Anticommuting sets for the Ising model in a tilted field on a graph of five sites and six bonds

Each site has a spin ½ with Pauli matrices X, Y, Z, and a string is a product of these. Enclose the lowest eigenvalue E₀ of
  (a) H = −2Z₁Z₂ − 2Z₁Z₃ − 2Z₂Z₃ − 2Z₂Z₄ − 2Z₃Z₄ − 2Z₄Z₅ − 2X₁ − 2X₂ − 2X₃ − 2X₄ − 2X₅ − Z₁ − Z₂ − Z₃ − Z₄ − Z₅
  (b) H = −2Z₁Z₂ − 3Z₁Z₃ − 4Z₂Z₃ − 3Z₂Z₄ − 4Z₃Z₄ − 3Z₄Z₅ − X₁ − 4X₂ − X₃ − X₄ − 4X₅ − 2Z₁ − 2Z₂ − Z₃ − 2Z₄ − Z₅

Bounds are rounded outwards (lower ones down, upper ones up). Percentages come from the rounded numbers as printed.

(a) Giving each term its own lowest eigenvalue, E₀ ≥ −27. These terms anticommute:
  Z₁Z₂ with X₁, X₂
  Z₁Z₃ with X₁, X₃
  Z₂Z₃ with X₂, X₃
  Z₂Z₄ with X₂, X₄
  Z₃Z₄ with X₃, X₄
  Z₄Z₅ with X₄, X₅
  X₁ with Z₁
  X₂ with Z₂
  X₃ with Z₃
  X₄ with Z₄
  X₅ with Z₅
A sum Σ aP of mutually anticommuting strings squares to Σ a², so it is at least −√(Σ a²). Splitting the terms into such groups,
  −2X₁ − 2Z₁Z₂ ≥ −√(4 + 4) = −2√2
  −2X₂ − 2Z₂Z₃ ≥ −√(4 + 4) = −2√2
  −2X₃ − 2Z₁Z₃ ≥ −√(4 + 4) = −2√2
  −2X₄ − 2Z₂Z₄ ≥ −√(4 + 4) = −2√2
  −2X₅ − 2Z₄Z₅ ≥ −√(4 + 4) = −2√2
  −Z₁ − Z₂ − Z₃ − Z₄ − 2Z₃Z₄ − Z₅ ≥ −7 (term by term)
and E₀ ≥ −7 − 10√2 ≥ −21.1422.

Putting a = ⟨P⟩ gives Σ⟨P⟩² ≤ 1 on any such set. These inequalities can be added with weights, even where the sets overlap. The weighted sets
  2 × {X₁, Z₁}
  2 × {X₂, Z₂}
  3 × {Z₁Z₂, X₁}
  1 × {Z₁Z₂, X₂}
  2 × {X₃, Z₃}
  2 × {Z₁Z₃, X₁}
  2 × {Z₁Z₃, X₃}
  4 × {Z₂Z₃, X₂}
  2 × {X₄, Z₄}
  4 × {Z₂Z₄, X₄}
  3 × {Z₃Z₄, X₃}
  1 × {Z₃Z₄, X₄}
  2 × {X₅, Z₅}
  4 × {Z₄Z₅, X₅}
add up to 4⟨Z₁Z₂⟩² + 4⟨Z₁Z₃⟩² + 4⟨Z₂Z₃⟩² + 4⟨Z₂Z₄⟩² + 4⟨Z₃Z₄⟩² + 4⟨Z₄Z₅⟩² + 7⟨X₁⟩² + 7⟨X₂⟩² + 7⟨X₃⟩² + 7⟨X₄⟩² + 6⟨X₅⟩² + 2⟨Z₁⟩² + 2⟨Z₂⟩² + 2⟨Z₃⟩² + 2⟨Z₄⟩² + 2⟨Z₅⟩² ≤ 34. By Cauchy–Schwarz, with each squared coupling divided by its coefficient in that sum,
  ⟨H⟩² ≤ 34·(4/4 + 4/4 + 4/4 + 4/4 + 4/4 + 4/4 + 4/7 + 4/7 + 4/7 + 4/7 + 4/6 + 1/2 + 1/2 + 1/2 + 1/2 + 1/2) = 8177/21,
so E₀ ≥ −19.7328.

For an upper bound, take these blocks side by side (unnormalized, with Z = 1 on ↑):
  5|↑⟩ + |↓⟩ on site 1, with ⟨X₁⟩ = 5/13, ⟨Z₁⟩ = 12/13
  7|↑↑↑⟩ + |↑↑↓⟩ + |↑↓↑⟩ + |↓↑↑⟩ on sites 2, 3 and 4, with ⟨X₂⟩ = ⟨X₃⟩ = ⟨X₄⟩ = 7/26, ⟨Z₂⟩ = ⟨Z₃⟩ = ⟨Z₄⟩ = 25/26, ⟨Z₂Z₃⟩ = ⟨Z₂Z₄⟩ = ⟨Z₃Z₄⟩ = 12/13
  3|↑⟩ + |↓⟩ on site 5, with ⟨X₅⟩ = 3/5, ⟨Z₅⟩ = 4/5
A term's mean is the product of its parts' means in the blocks. This gives ⟨H⟩ = −2·(12/13)·(25/26) − 2·(12/13)·(25/26) − 2·(12/13) − 2·(12/13) − 2·(12/13) − 2·(25/26)·(4/5) − 2·(5/13) − 2·(7/26) − 2·(7/26) − 2·(7/26) − 2·(3/5) − 12/13 − 25/26 − 25/26 − 25/26 − 4/5 = −6361/338 ≤ −18.8195.

Hence −19.7328 ≤ E₀ ≤ −18.8195, a gap of 4.9% of the trial energy's depth below the spectrum's mean (at 0). Numerically (uncertified) E₀ ≈ −18.8867, so the lower bound has 93% of the slack. In the numerical ground state the sets have Σ⟨P⟩² ≈ 1.00, 1.00, 0.93, 0.87, 1.00, 0.93, 0.87, 0.92, 1.00, 0.92, 0.91, 0.92, 1.00, 0.95. Equality in the bound would need, among other things, ⟨X₂⟩ ≈ 0.49, ⟨X₃⟩ ≈ 0.49 and ⟨X₄⟩ ≈ 0.49, where that state has 0.29, 0.29 and 0.31.

(b) Term by term, E₀ ≥ −38. Grouping the terms,
  −X₁ − 3Z₁Z₃ ≥ −√(1 + 9) = −√10
  −4X₂ − 4Z₂Z₃ ≥ −√(16 + 16) = −4√2
  −X₃ − 4Z₃Z₄ ≥ −√(1 + 16) = −√17
  −X₄ − 3Z₂Z₄ ≥ −√(1 + 9) = −√10
  −4X₅ − 3Z₄Z₅ ≥ −√(16 + 9) = −5
  −2Z₁ − 2Z₂ − 2Z₁Z₂ − Z₃ − 2Z₄ − Z₅ ≥ −10 (term by term)
and E₀ ≥ −15 − 4√2 − 2√10 − √17 ≥ −31.1046.

The weighted sets
  2 × {X₁, Z₁}
  2 × {X₂, Z₂}
  2 × {Z₁Z₂, X₂}
  1 × {X₃, Z₃}
  2 × {Z₁Z₃, X₁}
  1 × {Z₁Z₃, X₃}
  4 × {Z₂Z₃, X₂}
  2 × {X₄, Z₄}
  3 × {Z₂Z₄, X₂}
  2 × {Z₃Z₄, X₃}
  2 × {Z₃Z₄, X₄}
  1 × {X₅, Z₅}
  4 × {Z₄Z₅, X₅}
add up to 2⟨Z₁Z₂⟩² + 3⟨Z₁Z₃⟩² + 4⟨Z₂Z₃⟩² + 3⟨Z₂Z₄⟩² + 4⟨Z₃Z₄⟩² + 4⟨Z₄Z₅⟩² + 4⟨X₁⟩² + 11⟨X₂⟩² + 4⟨X₃⟩² + 4⟨X₄⟩² + 5⟨X₅⟩² + 2⟨Z₁⟩² + 2⟨Z₂⟩² + ⟨Z₃⟩² + 2⟨Z₄⟩² + ⟨Z₅⟩² ≤ 28. By Cauchy–Schwarz,
  ⟨H⟩² ≤ 28·(4/2 + 9/3 + 16/4 + 9/3 + 16/4 + 9/4 + 1/4 + 16/11 + 1/4 + 1/4 + 16/5 + 4/2 + 4/2 + 1 + 4/2 + 1) = 48748/55,
so E₀ ≥ −29.7713.

For an upper bound, take these blocks side by side:
  5|↑↑⟩ + |↑↓⟩ on sites 1 and 2, with ⟨X₁⟩ = 0, ⟨Z₁⟩ = 1, ⟨X₂⟩ = 5/13, ⟨Z₂⟩ = ⟨Z₁Z₂⟩ = 12/13
  |↑↑⟩ on sites 3 and 4, with ⟨X₃⟩ = ⟨X₄⟩ = 0, ⟨Z₃⟩ = ⟨Z₄⟩ = ⟨Z₃Z₄⟩ = 1
  5|↑⟩ + 2|↓⟩ on site 5, with ⟨X₅⟩ = 20/29, ⟨Z₅⟩ = 21/29
This gives ⟨H⟩ = −2·(12/13) − 3 − 4·(12/13) − 3·(12/13) − 4 − 3·(21/29) − 4·(5/13) − 4·(20/29) − 2 − 2·(12/13) − 1 − 2 − 21/29 ≤ −29.3474.

Hence −29.7713 ≤ E₀ ≤ −29.3474, a gap of 1.4% of the trial energy's depth below the spectrum's mean (at 0). Numerically E₀ ≈ −29.5248, so the lower bound has 58% of the slack. In the ground state the sets have Σ⟨P⟩² ≈ 1.00, 1.00, 0.98, 1.00, 0.99, 0.98, 0.99, 1.00, 0.99, 0.99, 0.99, 1.00, 1.00. Equality in the bound would need, among other things, ⟨Z₅⟩ ≈ 0.94, ⟨X₅⟩ ≈ 0.75 and ⟨X₃⟩ ≈ 0.24, where that state has 0.71, 0.71 and 0.09.